A ground-state bootstrap for the transverse-field Ising ladder

Each cell n ∈ ℤ has two spins ½, with Pauli matrices (Xₙ, Yₙ, Zₙ) and (X′ₙ, Y′ₙ, Z′ₙ), and

H = Σₙ [−XₙXₙ₊₁ − X′ₙX′ₙ₊₁ − 0.5 XₙX′ₙ − Zₙ − Z′ₙ].

Without a trial state, bound ⟨Zₙ⟩ and the energy per cell, e, in every translation-invariant ground state.

Bounds are rounded outwards (lower ones down, upper ones up). Widths and percentages come from the printed bounds.

A ground state is stationary and no local operator A can lower its energy, so ⟨[H, A]⟩ = 0 and ⟨A†[H, A]⟩ ≥ 0. For example,

[H, Xₙ] = 2i(−Yₙ),
[H, Zₙ] = 2i(0.5YₙX′ₙ + Xₙ₋₁Yₙ + YₙXₙ₊₁),
[H, X′ₙ] = 2i(−Y′ₙ),
[H, Z′ₙ] = 2i(0.5XₙY′ₙ + X′ₙ₋₁Y′ₙ + Y′ₙX′ₙ₊₁).

A semidefinite program over locally translation-invariant density matrices on five spins (ordered 1, 1′, 2, …) gives only ⟨Zₙ⟩ ≥ −1. Each line adds one equation, or the real part of one inequality, rescaled and with its strings translated to the origin. It was picked for its gain and brevity, from up to 12 violated ones tried at that step. Its value at the previous optimum and the program's new bound follow. Any last steps that gained almost nothing are left out.
- A = 2X₁ + iY₁: ⟨10Z₁ + X₁X′₁ + 4X₁X₂⟩ ≥ 8 (was −10.00), and now ⟨Zₙ⟩ ≥ 0.355.
- A = Y′₁X₂: ⟨2X′₁X₂ − 2Y′₁Y₂ − X₁Z′₁X₂ − 2Z′₁X₂X′₂ − 2X′₁Z′₂X₃⟩ = 0 (was 1.85), and now ⟨Zₙ⟩ ≥ 0.364.
- A = 3X₁ + iY₁: ⟨20Z₁ + X₁X′₁ + 4X₁X₂⟩ ≥ 12 (was 11.64), and now ⟨Zₙ⟩ ≥ 0.385.

Starting afresh from ⟨Zₙ⟩ ≤ 1:
- A = Y₁X₂: ⟨2Z₁ − 2X₁X₂ + 2Y₁Y₂ + Z₁X′₁X₂ + 2X₁Z₂X₃⟩ = 0 (was 2.00), and now ⟨Zₙ⟩ ≤ 0.916.
- A = Y₁X′₁: ⟨Z₁ − 2X₁X′₁ + 2Y₁Y′₁ + 2Z₁X′₁X₂ + 2X₁Z₂X′₂⟩ = 0 (was 0.85), and now ⟨Zₙ⟩ ≤ 0.910.
- A = X₁Y₂X′₂X₃: ⟨2Z₁X′₁X₂ + 2X₁Z₂X′₂ + X₁Z₂X₃ − 2X₁X₂X′₂X₃ + 2X₁Y₂X′₂Y₃ + 2X₁Y₂Y′₂X₃ + 2Y₁Y₂X′₂X₃⟩ = 0 (was −0.79), and now ⟨Zₙ⟩ ≤ 0.904.
- A = Y′₁X₂: ⟨2X′₁X₂ − 2Y′₁Y₂ − X₁Z′₁X₂ − 2Z′₁X₂X′₂ − 2X′₁Z′₂X₃⟩ = 0 (was −0.73), and now ⟨Zₙ⟩ ≤ 0.898.

Starting afresh from e ≤ 2.962:
- A = X′₁Y₂ + 3iY′₁Y₂: ⟨20Z₁ + 20Z′₁ + 19X₁X′₁ − 12Z′₁Z₂ + 40X₁X₂ + 36X′₁X′₂ − 12X₁Z′₁X₂ − 6Z′₁X₂X′₂ − 12Z′₁X₂X₃⟩ ≥ 12 (was −108.40), and now e ≤ 0.808.
- A = 2X′₁X₂ + iX′₁Y₂ + 2iY′₁X₂: ⟨26Z₁ + 26Z′₁ + 5X₁X′₁ − 24Z′₁Z₂ + 4X₁X₂ + 16X′₁X′₂⟩ ≥ 24 (was −46.61), and now e ≤ 0.146.
- A = 2X₂ + 2iY₂ + Z′₁X₂: ⟨18Z₁ − 8Z′₁ + 5X₁X′₁ + 8Z′₁Z₂ + 16X₁X₂ + 4X′₁X′₂⟩ ≥ 16 (was −33.42), and now e ≤ 0.008.

The state may be averaged over complex conjugation and over the Pauli strings that commute with H, which settles many equations. With the remaining ones that fit the window (for single strings A within it), and the inequalities of all A on k adjacent spins, the bounds are as follows. Widths are those of e, relative to the estimate |e| ≈ 2.91007 from the trial state below.

spins | k | equations | ⟨Zₙ⟩ | e | width / |e| | time
4 | 1 | 2 | 0.392 to 0.985 | −3.014 to −2.000 | 35% | 0.08 s
5 | 2 | 16 | 0.402 to 0.887 | −2.9539 to −2.074 | 30% | 0.6 s
6 | 3 | 80 | 0.418 to 0.861 | −2.929 to −2.274 | 23% | 12 s

A matrix-product state of bond dimension 16 has ⟨Zₙ⟩ = 0.4211 and proves e ≤ −2.91007. On five spins:

conditions | ⟨Zₙ⟩
equations only | −0.895 to 0.895
equations, k = 1 | 0.399 to 0.888
equations, k = 2 | 0.402 to 0.887
e ≤ −2.91007 only | 0.274 to 0.727
equations, k = 2, e ≤ −2.91007 | 0.403 to 0.547

On five spins positivity alone gives e ≥ −2.9617, and commutators raise that to −2.9539, closing about 15% of its gap to −2.91007. Without a trial state, the best bounds are 0.418 ≤ ⟨Zₙ⟩ ≤ 0.861 and −2.929 ≤ e ≤ −2.274. They come from the first table's row for six spins. The programs' certificates are not printed.